Is the ground state in a magnetic field rotationally symmetric?

(a) A particle in the plane has H = −∇² − BL + B²r²/4 + v, with L its angular momentum, B = 1 and v = r/4 + 4/r. Let E(m) be its lowest energy with L = m. Without a field the ground state has m = 0. Prove or refute that it still has.
(b) As in (a), with B = 4.

Bounds are rounded outwards (lower ones down, upper ones up). Differences and percentages come from the rounded numbers as printed.

(a) For ψ = rᵐe^(imθ)f(r) with m ≥ 0, f is a radial function in 2m + 2 dimensions with V = v + B²r²/4 − mB, and E(−m) = E(m) + 2mB.

For m = 5, V = r²/4 + r/4 − 5 + 4/r. The state f = e^(−a²r²/2) has ⟨rⁿ⁺²⟩/⟨rⁿ⟩ = (n + 12)/(2a²) and ⟨r⟩ = 693√π/(512a), and kinetic energy 6a². So ⟨H⟩ = 6a² + 3/(2a²) + 693√π/(2048a) − 5 + 63√π·a/64, which has a minimum near a = 0.697, and a = 2/3 gives E(5) ≤ 8/3 + 27/8 + 2079√π/4096 − 5 + 21√π/32 < 3.11.

For m = 0, V = r²/4 + r/4 + 4/r. For real W(r), integrating ‖ψ′ + Wψ‖² by parts gives H = A†A + U, with A = d/dr + W and U = V + div W − W², where div W = W′ + W/r (it is enough to treat ψ that vanish near r = 0). As A†A ≥ 0, E(0) ≥ inf U, and a number lies under U if the difference can be written with no negative term. With W = ar, U = (1/4 − a²)r² + r/4 + 2a + 4/r, and inf U is largest near a = 0.250. For W = r/4,
  div W = 1/2 and W² = r²/16
  U = 3r²/16 + r/4 + 1/2 + 4/r
  r(U − 15/4) = 3r³/16 + r²/4 − 13r/4 + 4 = (r − 2)²(3r/16 + 1) ≥ 0
so E(0) ≥ 15/4 = 3.75.

So the claim is false. Uncertified, the levels for m = 0 to 5 are 4.397, 3.709, 3.389, 3.223, 3.130 and 3.077. The proved E(0) − E(5) ≥ 3.75 − 3.11 = 0.64 is 48% of the numerical difference.

(b) For m = 5, V = 4r² + r/4 − 20 + 4/r. The state f = e^(−a²r²/2) has ⟨rⁿ⁺²⟩/⟨rⁿ⟩ = (n + 12)/(2a²) and ⟨r⟩ = 693√π/(512a), and kinetic energy 6a². So ⟨H⟩ = 6a² + 24/a² + 693√π/(2048a) − 20 + 63√π·a/64, which has a minimum near a = 1.39, and a = 4/3 gives E(5) ≤ 32/3 + 27/2 + 2079√π/8192 − 20 + 21√π/16 < 6.95.

For m = 0, V = 4r² + r/4 + 4/r. With W = ar, U = (4 − a²)r² + r/4 + 2a + 4/r, and inf U is largest near a = 1.21. For W = r,
  div W = 2 and W² = r²
  U = 3r² + r/4 + 2 + 4/r
  r(U − 9) = 3r³ + r²/4 − 7r + 4 = 3r(r − 1)² + (25/4)(r − 4/5)² ≥ 0
so E(0) ≥ 9.

So the claim is false. Uncertified, the levels for m = 0 to 5 are 11.119, 8.838, 7.912, 7.408, 7.089 and 6.868. The proved E(0) − E(5) ≥ 9 − 6.95 = 2.05 is 48% of the numerical difference.